The octupole polarizability of a Coulomb tail with a modified core, in three dimensions

One particle moves in the 3D continuum with H = −½∇² + V and V = −2/(r + 1). The positive function ψ = (1 + r) exp(−r) solves Hψ = Eψ with E = −1/2, and so is the ground state. For W = r³ P₃(cos θ), bound α = 2⟨Wψ|(H − E)⁻¹|Wψ⟩/⟨ψ|ψ⟩ from both sides, using only averages in ψ. Bounds are rounded outwards. Widths are taken from the printed bounds; other table entries, intermediate steps and diagnostics use unrounded values.

As an exception, percentages come from the printed numbers.

The density ψ² has ⟨r⁴⟩ = 495/7, ⟨r⁵⟩ = 1215/4, ⟨r⁶⟩ = 2925/2, ⟨r⁷⟩ = 31185/4 and ⟨r⁸⟩ = 91125/2. With u = rψ′/ψ, ⟨u²r⁴⟩ = 2025/2, ⟨u²r⁵⟩ = 22275/4 and ⟨u²r⁶⟩ = 66825/2, and by parts ⟨2urᵏ⟩ = −(k + 3)⟨rᵏ⟩. The angular factor Y = P₃(cos θ) has mean square 1/7, and −r²∇²Y = 12Y.

For a trial response Fψ, the energy above E is ½⟨|∇F|²⟩, so Hylleraas's principle reads α ≥ ⟨4FW − |∇F|²⟩. With F = f(r)Y this is (1/7)⟨4fr³ − f′² − 12f²/r²⟩. The best multiple of r³ gives Kirkwood's α ≥ (1/7)×2925²/1485 = 63375/77 ≈ 823.0. Adding r⁴ gives the matrix [1485, 7290; 7290, 40950] and source v = (2925, 31185/2), so f = 3017r³/3786 + 603r⁴/2524 and α ≥ (1/7)×(30570855/5048) = 4367265/5048 ≈ 865.14.

From above, take any flow J that carries the induced charge, −∇·(ψ²J) = 2ψ²W. Then ⟨4FW − |∇F|²⟩ = ⟨|J|² − |J − ∇F|²⟩, so α ≤ ⟨|J|²⟩ (Thomson's principle), with no need for a gap. For J = aY r̂ + br∇Y, any a(r) fixes 12b = 2r⁴ + ra′ + (2 + 2u)a, and α ≤ (1/7)⟨a² + 12b²⟩. A purely angular flow gives α ≤ (1/21)⟨r⁸⟩ = 30375/14 ≈ 2170. For a = cr², the bound is (1/84)[182250 − 2×14625c + Bc²], with B = 4×(2025/2) − 28×(495/7) = 2070. At c = 325/46 it is α ≤ 172875/184 ≈ 939.6. Two terms have B = [2070, 10125; 10125, 112275/2] and the source 5v, so a = 3125r²/1352 + 657r³/676 and α ≤ 16376025/18928 ≈ 865.18.

With n terms on each side (powers 3, 4, 5, 6, … in f, and one lower in a):
n | ms | α ≥ | α ≤ | width/α
1 | 0.8 | 823 | 940 | 14%
2 | 2 | 865.147 | 865.175 | 0.0032%
3 | 5 | 865.1597 | 865.1653 | 0.00065%
4 | 8 | 865.1620 | 865.1634 | 0.00016%
6 | 17 | 865.16265 | 865.16279 | 1.6×10⁻⁵%
8 | 31 | 865.162711 | 865.162729 | 2.1×10⁻⁶%

Before rounding, the width is exactly ⟨|J − ∇F|²⟩. The flow accounts for 64% of it at n = 1 and 44% at n = 2. Kirkwood's value, 63375/77, is 4.9% too low. Read backwards with the last row, Unsöld's α ≤ 2⟨W²⟩/Δ limits the gap Δ from E to this channel's spectrum to at most 0.4830. The continuum is 1/2 above E, so the channel holds a bound state.